Rotating before bounding: the XXZ model on an open chain of three sites

Each site has a spin ½ with Pauli matrices X, Y, Z, and a string is a product of these. Enclose the lowest eigenvalue E₀ of
  (a) H = 4X₁X₂ + 4Y₁Y₂ + 4X₂X₃ + 4Y₂Y₃ + Z₁Z₂ + Z₂Z₃
  (b) H = −X₁X₂ − Y₁Y₂ − X₂X₃ − Y₂Y₃ − 3Z₁Z₂ − 3Z₂Z₃

Bounds, including intermediate ones, are rounded outwards (lower ones down, upper ones up). Percentages come from the rounded numbers as printed.

(a) A sum Σ aP of mutually anticommuting strings squares to Σ a², so it is at least −√(Σ a²). Splitting the terms into such groups,
  4X₁X₂ + 4Y₂Y₃ ≥ −√(16 + 16) = −4√2
  4Y₁Y₂ + 4X₂X₃ ≥ −√(16 + 16) = −4√2
  Z₁Z₂ + Z₂Z₃ ≥ −2 (term by term)
and E₀ ≥ −2 − 8√2 ≥ −13.3138.

A unitary U = exp(iθG/2) keeps the spectrum but changes this bound, so G and θ can be chosen to improve it. A string P that anticommutes with G becomes U†PU = cP + i·sPG, where c = cos θ and s = sin θ. G = Z₁Y₂X₃ with c = 0.96, s = 0.28 sends
  4Y₁Y₂ → 3.84Y₁Y₂ − 1.12X₁X₃, 4X₂X₃ → 3.84X₂X₃ − 1.12Z₁Z₂, 4Y₂Y₃ → 3.84Y₂Y₃ + 1.12Z₁Z₃, Z₁Z₂ → 0.96Z₁Z₂ + 0.28X₂X₃
and gives H′ = 4X₁X₂ + 3.84Y₁Y₂ − 1.12X₁X₃ + 4.12X₂X₃ − 0.16Z₁Z₂ + 3.84Y₂Y₃ + 1.12Z₁Z₃ + Z₂Z₃.

Grouping again,
  4X₁X₂ + 3.84Y₂Y₃ ≥ −5.545
  −0.16Z₁Z₂ ≥ −0.16
  3.84Y₁Y₂ + 4.12X₂X₃ + 1.12Z₁Z₃ ≥ −5.743
  −1.12X₁X₃ + Z₂Z₃ ≥ −1.502
so E₀ ≥ −12.95.

For an upper bound, use the original H and take the state (unnormalized, with Z = 1 on ↑):
  2|↑↓↓⟩ − 3|↓↑↓⟩ + 2|↓↓↑⟩ on sites 1, 2 and 3, with ⟨X₁X₂⟩ = ⟨Y₁Y₂⟩ = ⟨X₂X₃⟩ = ⟨Y₂Y₃⟩ = −12/17, ⟨Z₁Z₂⟩ = ⟨Z₂Z₃⟩ = −9/17
This gives ⟨H⟩ = 4·(−12/17) + 4·(−12/17) + 4·(−12/17) + 4·(−12/17) − 9/17 − 9/17 = −210/17 ≤ −12.3529.

Hence −12.95 ≤ E₀ ≤ −12.3529, a gap of 4.8% of the trial energy's depth below the spectrum's mean (at 0). Numerically (uncertified) E₀ ≈ −12.3578, so the lower bound has over 99% of the slack.

(b) Grouping the terms,
  −X₁X₂ − 3Z₂Z₃ ≥ −√(1 + 9) = −√10
  −3Z₁Z₂ − Y₂Y₃ ≥ −√(9 + 1) = −√10
  −Y₁Y₂ − X₂X₃ ≥ −√(1 + 1) = −√2
and E₀ ≥ −√2 − 2√10 ≥ −7.7388.

G = Z₁Y₂X₃ with c = 0.96, s = −0.28 sends
  −Y₁Y₂ → −0.96Y₁Y₂ − 0.28X₁X₃, −X₂X₃ → −0.96X₂X₃ − 0.28Z₁Z₂, −Y₂Y₃ → −0.96Y₂Y₃ + 0.28Z₁Z₃, −3Z₁Z₂ → −2.88Z₁Z₂ + 0.84X₂X₃
and gives H′ = −X₁X₂ − 0.96Y₁Y₂ − 0.28X₁X₃ − 0.12X₂X₃ − 3.16Z₁Z₂ − 0.96Y₂Y₃ + 0.28Z₁Z₃ − 3Z₂Z₃.
G = Y₁X₂Z₃ with c = 0.96, s = 0.28 sends
  −X₁X₂ → −0.96X₁X₂ + 0.28Z₁Z₃, −0.96Y₁Y₂ → −0.9216Y₁Y₂ − 0.2688Z₂Z₃, −0.12X₂X₃ → −0.1152X₂X₃ − 0.0336Y₁Y₃, 0.28Z₁Z₃ → 0.2688Z₁Z₃ + 0.0784X₁X₂, −3Z₂Z₃ → −2.88Z₂Z₃ + 0.84Y₁Y₂
and gives H″ = −0.8816X₁X₂ + 0.5488Z₁Z₃ − 0.0816Y₁Y₂ − 3.1488Z₂Z₃ − 0.28X₁X₃ − 0.1152X₂X₃ − 0.0336Y₁Y₃ − 3.16Z₁Z₂ − 0.96Y₂Y₃.

Grouping again,
  −0.8816X₁X₂ − 3.1488Z₂Z₃ − 0.0336Y₁Y₃ ≥ −3.271
  −3.16Z₁Z₂ − 0.28X₁X₃ − 0.96Y₂Y₃ ≥ −3.315
  −0.0816Y₁Y₂ − 0.1152X₂X₃ + 0.5488Z₁Z₃ ≥ −0.567
so E₀ ≥ −7.153.

For an upper bound, use the original H and take the state:
  |↑↑↑⟩ on sites 1, 2 and 3, with ⟨X₁X₂⟩ = ⟨Y₁Y₂⟩ = ⟨X₂X₃⟩ = ⟨Y₂Y₃⟩ = 0, ⟨Z₁Z₂⟩ = ⟨Z₂Z₃⟩ = 1
This gives ⟨H⟩ = −3 − 3 = −6.

Hence −7.153 ≤ E₀ ≤ −6, a gap of 19% of the trial energy's depth below the spectrum's mean (at 0). Numerically E₀ ≈ −6.0000, so the lower bound has all of the slack.